A Peierls distortion of the Kondo lattice model on the chain at n = 1

Spin-½ electrons move on an infinite one-dimensional lattice with sites A and B in each cell. Each site i also has a localized spin ½, labelled i′. Each cell's bonds, with the far end's cell offset in brackets, are A–B, B–A(1). Each site has two bonds.

  H = −Σ_bonds t T_ij + Σ_sites J_K S_i·S_i′,

with T_ij = Σ_σ (c†_iσ c_jσ + h.c.) and S_i the spin at i. Here t = 1 and J_K = 6. There is n = 1 electron per site, and e is the ground-state energy per site. A static distortion multiplies t by 1 + u on A–B, and by 1 − u on B–A(1), at an elastic cost Ku² per site, with |u| ≤ 1. For which K does the minimum of Φ = e(u) + Ku² provably lie at u ≠ 0, and where?

Bounds on e, Φ and |u| are rounded outwards (lower ones down, upper ones up), and the limits on K down. Gaps come from the printed numbers.

Lower bounds come from Anderson's argument. In a symmetry-averaged state equivalent terms have equal means, so one cell of H has the same mean as any cluster operator h with the same total coefficient for each type of term. That mean is at least the lowest level of h over all particle numbers. All sites are equivalent. At u ≠ 0 only the symmetries that keep the distortion count, so some types split. The coefficients are optimized on the sites A0 B0 A1, and then on A0 B0 A1 B1 A2, there with T_ij and S_i·S_j allowed on further pairs, in 6 s a point. Sites are named by position, so B1 is site B of cell 1. Upper bounds are from matrix-product states of bond dimension up to 47. The gap between the two is given relative to the energy 0.1124 that the undistorted trial state gains over uncorrelated sites, filled at random so as to minimize just the on-site terms. At u = 0 these have energy −4.5000.

At u = 0, with sites numbered from 1 as listed, the coefficients on three sites round to
  h = −2(T_12 + T_23)/2 + 0.05(S_1·S_1′ + S_3·S_3′)/2 + 11.95 S_2·S_2′.
With 0, 1, 2, … electrons the lowest levels are about 0.00, −9.180, −9.209, −9.227, −9.209, −9.180, 0.00. The proved minimum gives e ≥ −9.2269/2 ≥ −4.6135.

At u = 0.5, the coefficients on three sites round to
  h = −1.5 T_12 − 0.5 T_23 + 0.1 S_1·S_1′ + 11.9 S_2·S_2′.
The levels are about 0.00, −9.20, −9.287, −9.287, −9.287, −9.20, 0.00. The proved minimum gives e ≥ −9.2870/2 = −4.6435.

The table's other lower bounds, including all those on 5 sites, come from separate certificates that are not shown. Unless stated otherwise, what follows uses the better lower bound in each row.
u | lower bound, 3 sites | lower bound, 5 sites | upper bound | gap
0 | −4.6135 | −4.6127 | −4.6124 | 0.27%
0.1 | −4.6146 | −4.6140 | – | –
0.2 | −4.6182 | −4.6176 | −4.6173 | 0.27%
0.3 | −4.6242 | −4.6237 | −4.6234 | 0.27%
0.4 | −4.6327 | −4.6322 | −4.6319 | 0.27%
0.5 | −4.6435 | −4.6431 | −4.6429 | 0.18%
0.6 | −4.6568 | −4.6565 | −4.6563 | 0.18%
0.8 | −4.6909 | −4.6908 | −4.6907 | 0.089%
1 | −4.7351 | −4.7351 | – | –

The lattice distorts if some trial state has Φ below the lower bound at u = 0:
  u = 0.2: (−4.6127 + 4.6173)/0.2² proves it for K < 0.115
  u = 0.3: (−4.6127 + 4.6234)/0.3² proves it for K < 0.118
  u = 0.4: (−4.6127 + 4.6319)/0.4² proves it for K < 0.120
  u = 0.5: (−4.6127 + 4.6429)/0.5² proves it for K < 0.120
  u = 0.6: (−4.6127 + 4.6563)/0.6² proves it for K < 0.121
  u = 0.8: (−4.6127 + 4.6907)/0.8² proves it for K < 0.121
So u ≠ 0 for every K < 0.121. The bound from three sites would reach K < 0.120. If the trial energy at u = 0 were exact, the limit would be 0.122.

A symmetry reverses u, and e is concave in u since H is linear in it. So between grid points e lies above the chords of the lower bounds. At K = 0.098 the best trial state has Φ ≤ −4.6907 + 0.098 × 0.8² ≤ −4.6279.
range of u | slope of the chord | Φ is at least | verdict
0 to 0.1 | −0.013 | −4.6132 | excluded
0.1 to 0.2 | −0.036 | −4.6138 | excluded
0.2 to 0.3 | −0.061 | −4.6149 | excluded
0.3 to 0.4 | −0.085 | −4.6166 | excluded
0.4 to 0.5 | −0.109 | −4.6186 | excluded
0.5 to 0.6 | −0.134 | −4.6213 | excluded
0.6 to 0.8 | −0.1715 | −4.6281 | possible
0.8 to 1 | −0.2215 | −4.6371 | possible
Solving for the crossings, and rounding outwards, leaves 0.78 ≤ |u| ≤ 1.

At K = 0.067, u = 0.8 gives Φ ≤ −4.6478, which leaves 0.79 ≤ |u| ≤ 1. At K = 0.2, u = 0 gives Φ ≤ −4.6124, which leaves |u| ≤ 0.09. At K = 0.6, u = 0 gives Φ ≤ −4.6124, which leaves |u| ≤ 0.04.